The curvature of the energy in N for hard-core bosons on the complete bipartite graph of 2 + 4 sites

The bonds ⟨ij⟩ are 1–3, 1–4, 1–5, 1–6, 2–3, 2–4, 2–5, 2–6. N bosons, at most one to a site, have H = Σ [V nᵢnⱼ − t(bᵢ†bⱼ + bⱼ†bᵢ)]. With E(N) the lowest eigenvalue, is G = E(N + 1) + E(N − 1) − 2E(N) positive?
  (a) N = 2; t = 1; V = 6
  (b) N = 2; t = 1; V = 8
  (c) N = 2; t = 1; V = −1

Bounds are rounded outwards (lower ones down, upper ones up). Percentages come from the rounded numbers as printed.

(a) Take N = 1. No off-diagonal element is positive, so by Perron–Frobenius some ground state is nonnegative and has every symmetry. Up to the site permutations (3 4 5 6), (1 2) and (3 4), the amplitudes (with their weights) are ψ₁ on 100000 (2), ψ₂ on 001000 (4). The weight w counts the configurations that share an amplitude. H is symmetric for the squared norm Σ wψ², and ⟨H⟩ = Σ wψ(Hψ)/Σ wψ². On the amplitudes, H acts as
  (Hψ)₁ = −4ψ₂
  (Hψ)₂ = −2ψ₁
For any positive ψ, the lowest level is a weighted average of the entry-by-entry ratios Hψ/ψ, as the overlap of ψ with that nonnegative ground state shows. So the least ratio is a lower bound (Barta), while ⟨H⟩ is an upper bound. ψ = (17, 12) gives Hψ = (−48, −34), with ratios of about −2.82, −2.83. The least gives E(1) ≥ −17/6 ≥ −2.8334, and ⟨H⟩ = (−1632 − 1632)/(578 + 576) = −1632/577 ≤ −2.8284.

Take N = 2. The amplitudes (with their weights) are ψ₁ on 110000 (1), ψ₂ on 101000 (8), ψ₃ on 001100 (6). Now
  (Hψ)₁ = −8ψ₂
  (Hψ)₂ = −ψ₁ + 6ψ₂ − 3ψ₃
  (Hψ)₃ = −4ψ₂
ψ = (10, 3, 5) gives Hψ = (−24, −7, −12), with ratios of about −2.4, −2.33, −2.4. The least gives E(2) ≥ −12/5 = −2.4, and ⟨H⟩ = (−240 − 168 − 360)/(100 + 72 + 150) = −384/161 ≤ −2.3850.

Take N = 3. The amplitudes (with their weights) are ψ₁ on 111000 (4), ψ₂ on 101100 (12), ψ₃ on 001110 (4). Now
  (Hψ)₁ = 12ψ₁ − 6ψ₂
  (Hψ)₂ = −2ψ₁ + 12ψ₂ − 2ψ₃
  (Hψ)₃ = −6ψ₂
ψ = (1, 2, 12) gives Hψ = (0, −2, −12), with ratios 0, −1, −1. The least gives E(3) ≥ −1, and ⟨H⟩ = (−48 − 576)/(4 + 48 + 576) = −156/157 ≤ −0.9936.

Hence G ≥ −1 − 2.8334 − 2·(−2.385) = 0.9366 and G ≤ −0.9936 − 2.8284 − 2·(−2.4) = 0.978, a range of 4.4% of the uncertified numerical value 0.948. So G > 0, and at any chemical potential μ strictly between 0.4484 and 1.385, E − μN is lower at N = 2 than at 1 or 3.

(b) Take N = 1. Up to the site permutations (3 4 5 6), (1 2) and (3 4), the amplitudes (with their weights) are ψ₁ on 100000 (2), ψ₂ on 001000 (4). Now
  (Hψ)₁ = −4ψ₂
  (Hψ)₂ = −2ψ₁
ψ = (17, 12) gives Hψ = (−48, −34), with ratios of about −2.82, −2.83. The least gives E(1) ≥ −17/6 ≥ −2.8334, and ⟨H⟩ = (−1632 − 1632)/(578 + 576) = −1632/577 ≤ −2.8284.

Take N = 2. The amplitudes (with their weights) are ψ₁ on 110000 (1), ψ₂ on 101000 (8), ψ₃ on 001100 (6). Now
  (Hψ)₁ = −8ψ₂
  (Hψ)₂ = −ψ₁ + 8ψ₂ − 3ψ₃
  (Hψ)₃ = −4ψ₂
ψ = (4, 1, 2) gives Hψ = (−8, −2, −4), and the ratios are all equal, so E(2) = −2.

Take N = 3. The amplitudes (with their weights) are ψ₁ on 111000 (4), ψ₂ on 101100 (12), ψ₃ on 001110 (4). Now
  (Hψ)₁ = 16ψ₁ − 6ψ₂
  (Hψ)₂ = −2ψ₁ + 16ψ₂ − 2ψ₃
  (Hψ)₃ = −6ψ₂
ψ = (2, 5, 39) gives Hψ = (2, −2, −30), with ratios of about 1, −0.4, −0.77. The least gives E(3) ≥ −10/13 ≥ −0.7693, and ⟨H⟩ = (16 − 120 − 4680)/(16 + 300 + 6084) = −0.7475.

Hence G ≥ −0.7693 − 2.8334 − 2·(−2) = 0.3973 and G ≤ −0.7475 − 2.8284 − 2·(−2) = 0.4241, a range of 6.3% of the numerical value 0.423. So G > 0, and at any chemical potential μ strictly between 0.8334 and 1.2307, E − μN is lower at N = 2 than at 1 or 3.

(c) Take N = 1. Up to the site permutations (3 4 5 6), (1 2) and (3 4), the amplitudes (with their weights) are ψ₁ on 100000 (2), ψ₂ on 001000 (4). Now
  (Hψ)₁ = −4ψ₂
  (Hψ)₂ = −2ψ₁
ψ = (17, 12) gives Hψ = (−48, −34), with ratios of about −2.82, −2.83. The least gives E(1) ≥ −17/6 ≥ −2.8334, and ⟨H⟩ = (−1632 − 1632)/(578 + 576) = −1632/577 ≤ −2.8284.

Take N = 2. The amplitudes (with their weights) are ψ₁ on 110000 (1), ψ₂ on 101000 (8), ψ₃ on 001100 (6). Now
  (Hψ)₁ = −8ψ₂
  (Hψ)₂ = −ψ₁ − ψ₂ − 3ψ₃
  (Hψ)₃ = −4ψ₂
ψ = (8, 5, 4) gives Hψ = (−40, −25, −20), and the ratios are all equal, so E(2) = −5.

Take N = 3. The amplitudes (with their weights) are ψ₁ on 111000 (4), ψ₂ on 101100 (12), ψ₃ on 001110 (4). Now
  (Hψ)₁ = −2ψ₁ − 6ψ₂
  (Hψ)₂ = −2ψ₁ − 2ψ₂ − 2ψ₃
  (Hψ)₃ = −6ψ₂
ψ = (36, 27, 25) gives Hψ = (−234, −176, −162), with ratios of about −6.5, −6.52, −6.48. The least gives E(3) ≥ −176/27 ≥ −6.5186, and ⟨H⟩ = (−33696 − 57024 − 16200)/(5184 + 8748 + 2500) ≤ −6.5068.

Hence G ≥ −6.5186 − 2.8334 − 2·(−5) = 0.648 and G ≤ −6.5068 − 2.8284 − 2·(−5) = 0.6648, a range of 2.5% of the numerical value 0.6647. So G > 0, and at any chemical potential μ strictly between −2.1666 and −1.5186, E − μN is lower at N = 2 than at 1 or 3.